Ising model on the fcc lattice, with J₁, J₃, J₄, J₅, J₆ and h

The infinite fcc lattice consists of the integer points (x, y, z) with x + y + z even, with metric R² = x² + y² + z². Each site has a spin σ = ±1, and H = Σ J σᵢσⱼ − Σ h σᵢ, counting each pair once, with couplings labelled by symmetry class.

class | R² | example | pairs per site
1 | 2 | (0,0,0) to (1,1,0) | 6
3 | 6 | (0,0,0) to (2,1,1) | 12
4 | 8 | (0,0,0) to (2,2,0) | 6
5 | 10 | (0,0,0) to (3,1,0) | 12
6 | 12 | (0,0,0) to (2,2,2) | 4

Bound the ground-state energy per site, E₀, for (J₁, J₃, J₄, J₅, J₆, h) = (5, 3, 3, 3, 4, 85), (8, 5, −8, −2, 7, 187) and (10, 2, −7, 2, 8, 194).

With spatial averages M = ⟨σ⟩ and C = ⟨σᵢσⱼ⟩, the energy per site is E = 6J₁C₁ + 12J₃C₃ + 6J₄C₄ + 12J₅C₅ + 4J₆C₆ − hM. An inequality that holds in every state of a small cluster can be averaged over all the cluster's symmetry images. That makes it a linear constraint on these moments in any configuration, periodic or not. Below, a, b, c, … are the values on a cluster's sites, in order, and brackets give the classes of their pairs. Each step adds a constraint that the last optimum violates, and minimizes E again. The steps were picked from a wider search, with the final certificate known.

For (5, 3, 3, 3, 4, 85), E = −85M + 30C₁ + 36C₃ + 18C₄ + 36C₅ + 16C₆. Term by term, E ≥ −221 at the moments (M, C₁, C₃, C₄, C₅, C₆) = (1, −1, −1, −1, −1, −1).
On the pair a (0,0,0), b (1,1,0) [in class 1], L₁ = ⟨(1−a)(1−b)⟩ = 1 − 2M + C₁ ≥ 0. It was −2 at the last optimum; now linear programming gives E ≥ −161 at (1, 1, −1, −1, −1, −1).
On (0,0,0), (2,2,2) [in class 6], L₂ = ⟨(1−a)(1−b)⟩ = 1 − 2M + C₆ ≥ 0. It was −2; now E ≥ −136 at (0, −1, −1, −1, −1, −1).
On the tetrahedron a (0,0,0), b (3,1,0), c (3,0,1), d (0,1,1) [ad, bc in class 1; ab, ac, bd, cd in 5], ⟨(a+b+c+d−1)²⟩ = 5 − 8M + 4C₁ + 8C₅ ≥ 1, as the sum is odd, so L₃ = 1 − 2M + C₁ + 2C₅ ≥ 0. It was −2; now E ≥ −100 at (0, −1, −1, −1, 0, −1).
On the tetrahedron a (1,2,−1), b (2,0,0), c (−1,0,1), d (0,2,2) [ab, cd in 3; ad, bc in 5; ac, bd in 6], ⟨(a+b+c+d−1)²⟩ = 5 − 8M + 4C₃ + 4C₅ + 4C₆ ≥ 1, so L₄ = 1 − 2M + C₃ + C₅ + C₆ ≥ 0. It was −1; now E ≥ −84 at (0, −1, −1, −1, 0, 0).
On the regular tetrahedron a (0,0,0), b (2,2,0), c (2,0,2), d (0,2,2) [all pairs in class 4], ⟨(a+b+c+d−1)²⟩ = 5 − 8M + 12C₄ ≥ 1, so L₅ = 1 − 2M + 3C₄ ≥ 0. It was −2; now E ≥ −72 at (0, −1, −1, −1/3, 0, 0).
On the regular tetrahedron a (0,0,0), b (1,1,0), c (1,0,1), d (0,1,1) [all pairs in class 1], ⟨(a+b+c+d−1)²⟩ = 5 − 8M + 12C₁ ≥ 1, so L₆ = 1 − 2M + 3C₁ ≥ 0. It was −2; now E ≥ −125/2 at (1/2, 0, −1, 0, 0, 1).
On a (1,0,−1), b (0,1,−1), c (1,−1,0), d (2,0,0), e (−1,1,0), f (0,2,0), g (0,−1,1), k (−1,0,1), l (2,1,1), m (1,2,1), o (0,0,2), p (1,1,2) [ab, ac, ad, be, bf, cd, cg, dl, ef, ek, fm, gk, go, ko, lm, lp, mp, op in 1; ae, af, ag, al, bc, bd, bk, bm, ck, cl, co, dg, dm, dp, eg, em, eo, fk, fl, fp, gp, kp, lo, mo in 3; ak, am, bg, bl, ce, cp, df, do, ep, fo, gl, km in 4; ao, ap, bo, bp, cf, cm, de, dk, el, fg, gm, kl in 5], ⟨(a+b+c+d+e+f+g+k+l+m+o+p−3)²⟩ = 21 − 72M + 36C₁ + 48C₃ + 24C₄ + 24C₅ ≥ 1, so L₇ = 5 − 18M + 9C₁ + 12C₃ + 6C₄ + 6C₅ ≥ 0. It was −16; now E ≥ −71/2 at (1/6, −2/9, 2/9, −2/9, −2/9, −2/3).
The certificate is E + 71/2 = L₂ + (21/4)L₃ + 15L₄ + (5/2)L₅ + 3L₆ + (7/4)L₇, in which no term is negative. From above, a search of periodic cells suggests σ = −1 only where 3y + 2z ≡ 0, 1, 4, 5, 8 mod 12 (12-site cell). Per cell 44 of 72, 56 of 144, 44 of 72, 88 of 144 and 40 of 48 pairs are antiparallel, which matches the optimum, so E₀ = −71/2.
Relative to the ordering energy (a uniformly random configuration’s energy minus this one’s), 71/2, the gap went 523%, 354%, 283%, 182%, 137%, 103%, 76%, 0, and dropping one constraint reopens it to 0.94% (L₂), 29% (L₃), 30% (L₄), 9.9% (L₅), 4.2% (L₆) or 76% (L₇). For general couplings the multipliers are h − 4J₁ − 4J₃ − 4J₄ − 8J₅ − 4J₆ on L₂, (16J₅ + h − 4J₁ − 16J₃ − 4J₄ − 8J₆)/4 on L₃, 4J₁ + 4J₃ + 4J₄ + 8J₅ + 8J₆ − h on L₄, (4J₁ − 8J₃ + 16J₄ + 8J₅ + 8J₆ − h)/6 on L₅, (10J₁ − 2J₃ + 4J₄ + 2J₅ + 8J₆ − h)/3 on L₆ and (8J₃ + h − 4J₁ − 4J₄ − 8J₅ − 8J₆)/12 on L₇. Varying h alone, the proof holds for 84 ≤ h ≤ 94.

For (8, 5, −8, −2, 7, 187), E = −187M + 48C₁ + 60C₃ − 48C₄ − 24C₅ + 28C₆. With L₁ to L₇, E ≥ −223 at (1, 1, −2/3, 1, 1, 1).
On (0,0,0), (2,1,1) [in class 3], L₈ = ⟨(1−a)(1−b)⟩ = 1 − 2M + C₃ ≥ 0. It was −5/3; now E ≥ −176 at (0, −1/3, −1, 1, 1, −1).
On (−2,0,0), (0,2,0), (1,0,1) [bc in 3; ab in 4; ac in 5], (b+c−a)² ≥ 1 gives L₉ = 1 + C₃ − C₄ − C₅ ≥ 0. It was −2; now E ≥ −283/2 at (1/2, 0, 0, 1, 0, 0).
On a (0,0,0), b (1,1,0), c (1,0,1), d (0,1,1), e (2,2,2) [ab, ac, ad, bc, bd, cd in 1; be, ce, de in 3; ae in 6], ⟨(a+b+c+d+e−2)²⟩ = 9 − 20M + 12C₁ + 6C₃ + 2C₆ ≥ 1, so L₁₀ = 4 − 10M + 6C₁ + 3C₃ + C₆ ≥ 0. It was −1; now E ≥ −689/5 at (3/5, 1/5, 1/5, 1, 1/5, 1/5).
On a (0,0,0), b (1,1,0), c (2,2,0), d (1,0,1), e (0,1,1), f (2,1,1), g (1,2,1), k (0,0,2), l (1,1,2), m (2,2,2), add these lines, whose means follow the arrows:
  −5(a + c + k + m) − 10(b + d + e + f + g + l) → −80M
  2(bd + be + bf + bg + de + df + dl + eg + el + fg + fl + gl) + ab + ad + ae + bc + cf + cg + dk + ek + fm + gm + kl + lm → 36C₁
  af + ag + al + bk + bm + cd + ce + cl + dm + em + fk + gk → 12C₃
  −3(ac + km) → −6C₄
  4(am + ck) → 8C₆
  2(bl + dg + ef) − 3(ak + cm) → 0, in a further class 2, with R² = 4
Over 2¹⁰ states the least sum is −38, so L₁₁ = 19 − 40M + 18C₁ + 6C₃ − 3C₄ + 4C₆ ≥ 0. It was −12/5; now E ≥ −529/4 at (3/4, 1/2, 1/2, 1, 1/2, 1/2).
The certificate is E + 529/4 = (51/8)L₁ + (75/4)L₂ + (177/8)L₈ + 24L₉ + (37/16)L₁₁ + (273/16)(1 − C₄). Take σ = −1 only at (0,0,0), with periods (2,2,0), (2,0,2), (0,2,2) (8-site cell). Per cell 12 of 48, 24 of 96, 0 of 48, 24 of 96 and 8 of 32 pairs are antiparallel, which matches the optimum, so E₀ = −529/4.
Relative to the ordering energy, 529/4, the gap went 69%, 33%, 7.0%, 4.2%, 0, and dropping one constraint reopens it to 1.1% (L₁), 22% (L₂), 14% (L₈), 21% (L₉) or 4.2% (L₁₁). As C₆ = 1/2 − (9/4)L₁ + (1/2)L₂ − (3/4)L₈ + (1/8)L₁₁ − (3/8)(1 − C₄), any configuration within ε of E₀ has 1/2 − (6/17)ε ≤ C₆ ≤ 1/2 + (2/37)ε.

For (10, 2, −7, 2, 8, 194), E = −194M + 60C₁ + 24C₃ − 42C₄ + 24C₅ + 32C₆. With L₁ to L₁₁, E ≥ −259/2 at (3/4, 1/2, 1/2, 1, 0, 1/2).
On (1,−1,0), (0,0,0), (3,1,0) [ab in 1; ac in 4; bc in 5], (b+c−a)² ≥ 1 gives L₁₂ = 1 − C₁ − C₄ + C₅ ≥ 0. It was −1/2; now E ≥ −124 at (1/3, −1/9, 1/9, 1, −1/9, −1/3).
On the sites of L₉, (a−b+c)² ≥ 1 gives L₁₃ = 1 − C₃ − C₄ + C₅ ≥ 0. It was −2/9; now E ≥ −491/4 at (3/8, 0, 0, 1, 0, −1/4).
On the sites of L₁₁, add:
  −9(a + c + k + m) − 10(b + d + e + f + g + l) → −96M
  2(ab + ad + ae + bc + bd + be + bf + bg + cf + cg + de + df + dk + dl + eg + ek + el + fg + fl + fm + gl + gm + kl + lm) → 48C₁
  2(af + ag + al + bk + bm + cd + ce + cl + dm + em + fk + gk) → 24C₃
  −3(ac + km) → −6C₄
  6(am + ck) → 12C₆
  2(bl + dg + ef) − 3(ak + cm) → 0, in class 2
Over 2¹⁰ states the least sum is −42, so L₁₄ = 7 − 16M + 8C₁ + 4C₃ − C₄ + 2C₆ ≥ 0. It was −1/2; now E ≥ −121 at (1/2, 1/6, 1/6, 1, 1/6, 0).
The certificate is E + 121 = 14L₂ + (11/4)L₁₁ + (35/2)L₁₂ + (13/2)L₁₃ + (7/2)L₁₄ + (25/4)(1 − C₄). Take σ = −1 only at (0,0,0), with periods (1,0,1), (1,2,−1), (−1,2,1) (4-site cell). Per cell 10 of 24, 20 of 48, 0 of 24, 20 of 48 and 8 of 16 pairs are antiparallel, which matches the optimum, so E₀ = −121.
Relative to the ordering energy, 121, the gap went 7.0%, 2.5%, 1.4%, 0, and dropping one constraint reopens it to 16% (L₂), 3.0% (L₁₁), 2.6% (L₁₂), 2.1% (L₁₃) or 1.4% (L₁₄). The simpler choice of σ = +1 everywhere has moments (1, 1, 1, 1, 1, 1), so the certificate's nonzero terms are L₁₁ = 4 and L₁₄ = 4, and it lies (11/4)·4 + (7/2)·4 = 25 above the lower bound.

The searches whose results were kept took 2 s.